A moment bootstrap for the site-dependent Hubbard model on the NbO net at n = 2/3

Spin-½ electrons move on an infinite three-dimensional lattice with sites A, B, C, D, E and F in each cell. Each cell's bonds, with the far end's cell offset in brackets, are F–A(1,0,0), F–B(1,0,0), E–A(0,1,0), E–C(0,1,0), D–B(0,0,1), D–C(0,0,1), E–A(1,1,0), F–A(1,1,0), D–B(1,0,1), F–B(1,0,1), D–C(0,1,1), E–C(0,1,1). Each site has four bonds.

  H = −Σ_bonds t T_ij + Σ_sites U d_i,

with T_ij = Σ_σ (c†_iσ c_jσ + h.c.), n_i = n_i↑ + n_i↓ and d_i = n_i↑ n_i↓. Here t = 1; U = 8 on A, B and C; U = 0 on D, E and F. There are n = 2/3 electrons per site, or 4 per cell, and e is the ground-state energy per site. Which families of operators raise the lower bound on e most?

Bounds on e are rounded outwards (lower ones down, upper ones up). Gaps and percentages come from the rounded bounds.

For any operators O_a, the matrix ⟨O_a† O_b⟩ is positive semidefinite. The expectation values (moments) of a ground state averaged over the symmetries of H obey this. So the least energy of all symmetric moments that do, and that have the given density, is a lower bound, which a sum of squares certifies. Sites are named by position, so B100 is site B of cell (1,0,0). The equations of motion
  [c↑(A110), H] = −[c↑(E000) + c↑(F000) + c↑(F010) + c↑(E100)] + 8 n↓(A110) c↑(A110),
  [c↑(D000), H] = −[c↑(B001) + c↑(C001) + c↑(C011) + c↑(B101)]
suggest which O to try.

Positive density matrices on single bonds, kept throughout, give e ≥ −2.4729. At that optimum the amplitudes g = ⟨c†_i↑ c_j↑⟩ around site A have Σg² = 4 × 0.3223² ≈ 0.416, above Pauli's limit ⟨n↑⟩(1 − ⟨n↑⟩) = 0.284 × 0.716 ≈ 0.203. Operators are taken from windows: those of radius 0 to 2, counted in bonds, around the sites D000 E000 E001 C011 hold 4, 14 and 40 sites. Taking as O every c_i and c†_i in the largest window gives −1.6079. That optimum has Σg² = 4 × 0.201² ≈ 0.162. The site is empty, spin up, spin down or doubly occupied with probabilities 0.333, 0.3335, 0.3335 and 0, for which Cauchy–Schwarz allows 0.3335(√0.333 + √0)² ≈ 0.111, so no state has these moments. Adding b_iσ = (2n_i,−σ − 1)c_iσ gives −1.4911. With windows of radius 0, 1 and 2 this bound is −1.9173, −1.5503 and −1.4911.

Upper bounds come from trial states. Uncorrelated sites, filled at random so as to minimize just the on-site terms, have energy 0. A Hartree–Fock state with no appreciable local spins and about equal densities on equivalent sites gives e ≤ −1.2611. Separate rods holding 3/4 of the bonds, in matrix-product states of bond dimension 50, give e ≤ −1.0587. A gap is the distance from a lower bound to −1.2611, relative to the energy 1.2611 gained over the uncorrelated sites.

Each round now tries every remaining family and keeps the best. One-site operators fill the window of radius 2, and the others that of radius 1, which has 13 bonds. Here a pair i, j is a bond; a triple i, j, k is any three connected sites; l is two bonds from i; ñ_i = n_i − 1; S is the spin. Adjoints and all spin components are included. The 4-site ρ is the density matrix of the sites D000 E000 E001 C011. A ground state also has ⟨[H, O]⟩ = 0, which is tried for number-conserving O of low degree whose equation needs no new moments. Trials above a size limit were skipped. Each entry is the rise of the rounded lower bound, in percent of the distance 0.2300 from −1.4911 to the upper bound, and 0 stands for anything under 0.05.
family | new moments at first | round 1 | round 2 | round 3
{n_i, n_i², S_i, c†_i c_j} | 345 | 0 | 0 | not tried
{c_i c_i, c_i c_j} | 109 | 0 | 0 | 0
ñ_i c_j | 214 | 11.7 | 0.3 | not tried
S_i c_j | 256 | 25.2 | kept | kept
c†_i c_j c_j | 214 | 0.7 | 0.1 | not tried
S_i S_j | 44 | 0 | 0 | 0
S_i b_j | 256 | 0.9 | 0.1 | not tried
ñ_i ñ_j c_k | 1117 | 0 | not tried | not tried
c_i c_j c_k | 280 | 0 | 0 | 0
c_i c_l | 121 | 0 | 0 | 0
S_i c_l | 659 | 0.7 | 1.8 | kept
4-site ρ | 464 | 3.8 | 0 | not tried
⟨[H, O]⟩ = 0 | 0 | 8.7 | 0.4 | 0.1
Once S_i c_j is in, the gain from S_i c_l grows from 0.7% to 1.8%. Most of what ñ_i c_j offered in round 1 is also supplied by S_i c_j. Most of what ⟨[H, O]⟩ = 0 offered in round 1 is also supplied by S_i c_j.

In the ladder each row adds to those above it. The last columns are some uncertified means at one optimum. Sums and limits use their unrounded values.
added | moments | largest matrix | seconds for this solve alone | lower bound | gap | d_i on A, B and C | T_ij | S_i·S_j | Σg² | its Cauchy–Schwarz limit
bonds only | 14 | 4 | <0.1 | −2.4729 | 96% | 0.026 | 1.289 | −0.137 | 0.416 | 0.182
c_i | 52 | 40 | <0.1 | −1.6079 | 27% | 0.000 | 0.804 | −0.116 | 0.162 | 0.111
b_i | 144 | 80 | 0.2 | −1.4911 | 18% | 0.002 | 0.750 | −0.106 | 0.141 | 0.142
S_i c_j | 400 | 106 | 0.5 | −1.4331 | 14% | 0.018 | 0.753 | −0.066 | 0.142 | 0.172
S_i c_l | 1307 | 162 | 4 | −1.4290 | 13% | 0.018 | 0.751 | −0.064 | 0.141 | 0.172
⟨[H, O]⟩ = 0 | 1307 | 162 | 6 | −1.4288 | 13% | 0.019 | 0.752 | −0.064 | 0.141 | 0.172

From the bound −1.4288 after round 3, leaving out c_i costs 0.5853; b_i costs 0.1087; S_i c_j costs 0.0422; S_i c_l costs 0.0033; ⟨[H, O]⟩ = 0 costs 0.0002.

The gap 0.1677 of the best bound splits among the terms of H by the difference of their uncertified means:
term | coefficient per site | mean in the bound | in the best trial state | part of the gap
d_i on A, B and C | 4 | 0.019 | 0.046 | 0.108
T_ij | −2 | 0.752 | 0.722 | 0.060

Result: −1.4288 ≤ e ≤ −1.2611, a gap of 13%.